14 strictly correlated electrons in a dome-shaped dot

In the continuous plane, 14 electrons have a density ρ ∝ (1 − r²/4)^(3/2) for r < 2. Pairs at distance d repel with w = 1/d. V is the least mean repulsion of any plan, a joint distribution of the 14 positions with density ρ.

Bounds on V and on integrals are rounded outwards (lower ones down, upper ones up), and percentages come from the printed numbers unless stated otherwise. The tangent's constant term is rounded down.

For a closed-form bound, project each position stereographically to a unit vector X in three dimensions, with r = 0.85 on the equator. Then 1/d = cc′/|X − X′| for c² = 1.7/(0.7225 + r²). By its tangent in |X − X′|² near 1.45², 1/|X − X′| is at least 0.7064 + 0.328 X·X′. The pair sums are squares of Σc and ΣcX less self-terms, and a mean square is at least the squared mean. With ∫ρc ≥ 14.44, ∫ρc² ≤ 15.69 and |∫ρcX| ≥ 0.72, this gives V ≥ ½[0.7064(14.44² − 15.69) + 0.328(0.72² − 15.69)] ≥ 65.6.

Upper bounds. The mean number N(r) within r is 1, 2, … at r = 0.342, 0.489, 0.606, 0.710, 0.805, 0.896, 0.984, 1.07, 1.16, 1.26, 1.36, 1.47, 1.61. Cut ρ into 2800 thin annuli of equal weight, deal them into 200 equally likely configurations, optimize each one's angles and rotate it at random. Placing electrons at N(r) = t, 1 + t, 2 + t, … for 0 < t < 1 gives V ≤ 75.594, the zigzag t, 2 − t, 2 + t, 4 − t, 4 + t, … gives 75.453, and annealing the deal gives 75.407 (10 s).

Lower bounds. Suppose w ≥ g = u(r) + u(r′) + Σ_{l≤L} K_l(r, r′) cos lθ at all radii and mutual angles θ, where each kernel K_l is positive semidefinite. Summed over all pairs and self-pairs, its term is a sum of squared multipole moments, which average at least those of ρ (zero for l > 0). So V ≥ 13∫ρu + ½∬ρρK₀ − ½Σ∫ρK_l(r, r). A semidefinite program finds g in 20 radial splines, and interval arithmetic checks it everywhere, lowering it slightly where needed. Gaps to the best plan are relative to its repulsion:
L | unknowns | V ≥ | gap | time | g at r = r′ = 0.98
0 | 210 | 51.555 | 32% | 4 s | 0.510
1 | 420 | 66.122 | 12% | 4 s | 0.720 + 0.315 cos θ
2 | 630 | 71.615 | 5.0% | 5 s | 0.843 + 0.492 cos θ + 0.159 cos 2θ
3 | 840 | 73.914 | 2.0% | 6 s | 0.924 + 0.613 cos θ + 0.254 cos 2θ + 0.087 cos 3θ
4 | 1050 | 74.871 | 0.71% | 8 s | 0.980 + 0.699 cos θ + 0.324 cos 2θ + 0.141 cos 3θ + 0.047 cos 4θ
6 | 1470 | 75.330 | 0.10% | 11 s | 1.038 + 0.793 cos θ + 0.402 cos 2θ + 0.203 cos 3θ + 0.095 cos 4θ + 0.038 cos 5θ + 0.010 cos 6θ
8 | 1890 | 75.343 | 0.085% | 14 s | 1.044 + 0.804 cos θ + 0.411 cos 2θ + 0.212 cos 3θ + 0.102 cos 4θ + 0.043 cos 5θ + 0.014 cos 6θ + 0.003 cos 7θ
12 | 2730 | 75.344 | 0.084% | 28 s | 1.045 + 0.804 cos θ + 0.411 cos 2θ + 0.211 cos 3θ + 0.102 cos 4θ + 0.044 cos 5θ + 0.015 cos 6θ + 0.003 cos 7θ + 0.001 cos 11θ
Terms of g under 0.0005 in size are left out.

So 75.344 ≤ V ≤ 75.407. What follows is uncertified. In the best plan, multipole fluctuations account for 4% of the unrounded gap (l = 0), 9% (l = 1), 9% (l = 2), 4% (l = 3), 3% (l = 4), 3% (l = 5) and 2% (l = 7). The rest is any other l, w − g on the plan's pairs, and discretization.

The bound's derivative approximates the Kantorovich potential v = δV/δρ; a trap −v would balance the repulsion. The last three columns are averages over the best plan, for an electron at r and for the count within r:
r | N(r) | ρ | v − v(1.8) | r² × outward force | distance to nearest neighbour | count's variance
0.15 | 0.20 | 2.8 | 8.07 | 0.03 | 0.62 | 0.2
0.26 | 0.58 | 2.7 | 7.88 | 0.16 | 0.62 | 0.2
0.49 | 2.01 | 2.5 | 7.18 | 0.94 | 0.63 | 0.5
0.65 | 3.41 | 2.4 | 6.47 | 2.05 | 0.65 | 0.2
0.79 | 4.84 | 2.2 | 5.73 | 3.52 | 0.67 | 0.5
0.92 | 6.27 | 1.9 | 4.96 | 5.25 | 0.66 | 0.2
1 | 7.18 | 1.8 | 4.45 | 6.53 | 0.68 | 0.3
1.2 | 9.41 | 1.4 | 3.15 | 9.13 | 0.76 | 1.2
1.3 | 10.45 | 1.2 | 2.53 | 10.22 | 0.76 | 0.4
1.5 | 12.23 | 0.81 | 1.40 | 11.87 | 0.84 | 0.9
1.7 | 13.43 | 0.41 | 0.429 | 12.74 | 0.94 | 0.5
1.8 | 13.78 | 0.23 | 0 | 13.00 | 1.0 | 0.2

How closely the rounded series for g follow w at r = r′ = 0.98 (rounded and not yet lowered, they can slightly exceed it):
θ | w | L = 1 | L = 2 | L = 4 | L = 12
15° | 3.909 | 1.024 | 1.456 | 2.059 | 2.387
30° | 1.971 | 0.993 | 1.349 | 1.724 | 1.841
45° | 1.333 | 0.943 | 1.191 | 1.328 | 1.333
60° | 1.020 | 0.878 | 1.010 | 1.003 | 1.019
75° | 0.838 | 0.802 | 0.833 | 0.804 | 0.838
90° | 0.722 | 0.720 | 0.684 | 0.703 | 0.721
105° | 0.643 | 0.638 | 0.578 | 0.642 | 0.642
120° | 0.589 | 0.563 | 0.518 | 0.586 | 0.589
150° | 0.528 | 0.447 | 0.496 | 0.513 | 0.528
180° | 0.510 | 0.405 | 0.510 | 0.511 | 0.510

Each program's dual is a relaxed pair distribution. In any plan 14 + 2⟨Σ_{i<j} cos lθ⟩ is a mean square, but these distributions need to keep it nonnegative only for l ≤ L:
l | L = 1 | L = 2 | L = 4 | L = 12 | plan
1 | 0.3 | 0.1 | 0.3 | 0.3 | 0.3
2 | −162 | 1.4 | 0.4 | 0.9 | 0.8
3 | 52 | −152 | 1.2 | 0.6 | 0.6
4 | 177 | 62 | 8 | 5 | 5
5 | −44 | 30 | −98 | 10 | 9
6 | −129 | 150 | 77 | 5 | 5